Grand potential of free fermions on a three-dimensional net with coordination 7 at T = 1

The infinite net has sites A and B in each cell (r₁,r₂,r₃). The bonds are A–A(0,0,1), A–B, A–B(−1,0,0), A–B(0,1,0), A–B(0,0,−1), A–B(−1,1,−1), B–B(1,0,0) and their translates, where a bare letter means cell 0. Spinless fermions hop with the one-particle matrix h, whose elements are −1 on every bond, with site energies 2 measured from the chemical potential. With Boltzmann's constant 1, bound W = 1 − T ln 2 − Ω, where Ω is the grand potential per site.

Bounds are rounded outwards (lower ones down, upper ones up), and the gaps between them come from the printed numbers.

Over h's eigenvalues ε, Ω = ⟨ε⟩/2 − T⟨ln 2cosh(ε/2T)⟩. So W is the mean of g(x) = ln cosh((1/2)√x) over the spectrum of x = h². As a sum of T ln(1 + x/ν²) over Matsubara frequencies ν, g has derivatives of alternating sign. The largest absolute row sum of h is 9, so x ≤ 81.

Summing the squares in a row of hᵏ gives the diagonal of h²ᵏ.
h²: 2² + 7×1² = 11; h⁴: 11² + 2×4² + 4×3² + 4×2² + 30×1² = 235; h⁶: 44² + 2×26² + 2×21² + 2×20² + 13² + 2×8² + 7² + 2×5² + 16×4² + 22×3² + 22×2² + 37×1² = 5945.

For k = 0, 1, …, the moments mₖ = ⟨xᵏ⟩ begin 1, 11, 235, 5945, 170139, 5407701, 187286521, 6930351215. The means of (81 − x)xᵏ begin 70, 656, 13090, 311406, 8373558, 250737260.

A Gauss, Radau or Lobatto rule replaces the spectrum by a few weighted nodes with the same moments up to order K, fixing none, one or both ends of x's range as nodes. The others are the roots of a polynomial that is orthogonal under the weight which vanishes at those ends. The rule integrates a Hermite interpolant of g, whose remainder has one sign, so rules with a node at 0 give lower bounds and the others upper bounds.
K = 1: Lobatto gives (70/81) g(0) + (11/81) g(81), so W ≥ 0.516.
   Gauss gives g(11), so W ≤ 1.001.
K = 2: Radau gives (114/235) g(0) + (121/235) g(235/11), so W ≥ 0.838.
   Radau gives 0.9773 g(328/35) + (57/2507) g(81) ≈ 0.863 + 0.087, so W ≤ 0.950.
K = 3: Lobatto gives 0.4583 g(0) + 0.53853 g(6545/328) + 0.003135 g(81) ≈ 0 + 0.8357 + 0.0119, so W ≥ 0.847.
   Gauss, from the roots of 19x² − 560x + 1695, gives 0.6652 g(3.425) + 0.3348 g(26.05) ≈ 0.252 + 0.624, so W ≤ 0.876.
K = 4: Radau, from the roots of 5085x² − 237227x + 2319820, gives 0.3902 g(0) + 0.4768 g(13.95) + 0.13298 g(32.702) ≈ 0 + 0.571 + 0.288, so W ≥ 0.859.
   Radau, from the roots of 121491x² − 3302845x + 8233559, gives 0.6221 g(2.776) + 0.3771 g(24.41) + 0.0008417 g(81) ≈ 0.195 + 0.673 + 0.003, so W ≤ 0.871.
K = 5: Lobatto, from the roots of x² − 43.0175x + 383.679, gives 0.3774 g(0) + 0.44649 g(12.624) + 0.17594 g(30.394) + 0.0002010 g(81) ≈ 0 + 0.4963 + 0.3637 + 0.0008, so W ≥ 0.8608.
   Gauss, from the roots of 452649x³ − 26317881x² + 359787836x − 463962466, gives 0.5120 g(1.437) + 0.43164 g(18.840) + 0.056310 g(37.865) ≈ 0.08694 + 0.64317 + 0.13434, so W ≤ 0.8645.

Gaps are relative to the last row's midpoint, W ≈ 0.863, and some odd K are skipped.
K | W ≥ | W ≤ | gap/W
6 | 0.8627 | 0.8641 | 0.16%
7 | 0.86290 | 0.86340 | 0.058%
8 | 0.86315 | 0.86334 | 0.022%
10 | 0.863207 | 0.863234 | 0.0031%
12 | 0.8632153 | 0.8632193 | 0.00046%
14 | 0.86321657 | 0.86321718 | 7.1×10⁻⁵%
These rules and 14 exact moments took 0.3 s. The high-temperature series begins 11/8 − 235/192 + 1189/576 − 964121/215040 ≈ −2.268, with growing terms from the second on. Over a range of T, K = 8 gives:
T | W ≥ | W ≤
4 | 0.326405 | 0.326406
2 | 0.577257 | 0.577259
1 | 0.86315 | 0.86334
1/2 | 1.0784 | 1.0839
1/4 | 1.201 | 1.227

Now reverse the hopping's sign on the A–B(0,0,−1) bonds.
At A, h²: 2² + 7×1² = 11; h⁴: 11² + 3×5² + 3×4² + 3² + 2×2² + 30×1² = 291; h⁶: 52² + 2×31² + 30² + 2×26² + 25² + 18² + 2×12² + 2×9² + 7×8² + 6×7² + 2×6² + 6×5² + 3×4² + 7×3² + 22×2² + 41×1² = 9481.
At B, h²: 2² + 7×1² = 11; h⁴: 11² + 5² + 3×4² + 3×3² + 2×2² + 30×1² = 259; h⁶: 48² + 30² + 2×26² + 25² + 2×19² + 18² + 2×12² + 2×11² + 2×9² + 3×8² + 6×7² + 2×6² + 6×5² + 7×4² + 7×3² + 22×2² + 39×1² = 7929.
The moments become 1, 11, 275, 8705, 311019, 11994981, …, first differing at m₂. With the same K for both models, it takes K = 4 to prove that this raises Ω, by W ≤ 0.850 against the old bound, W ≥ 0.859.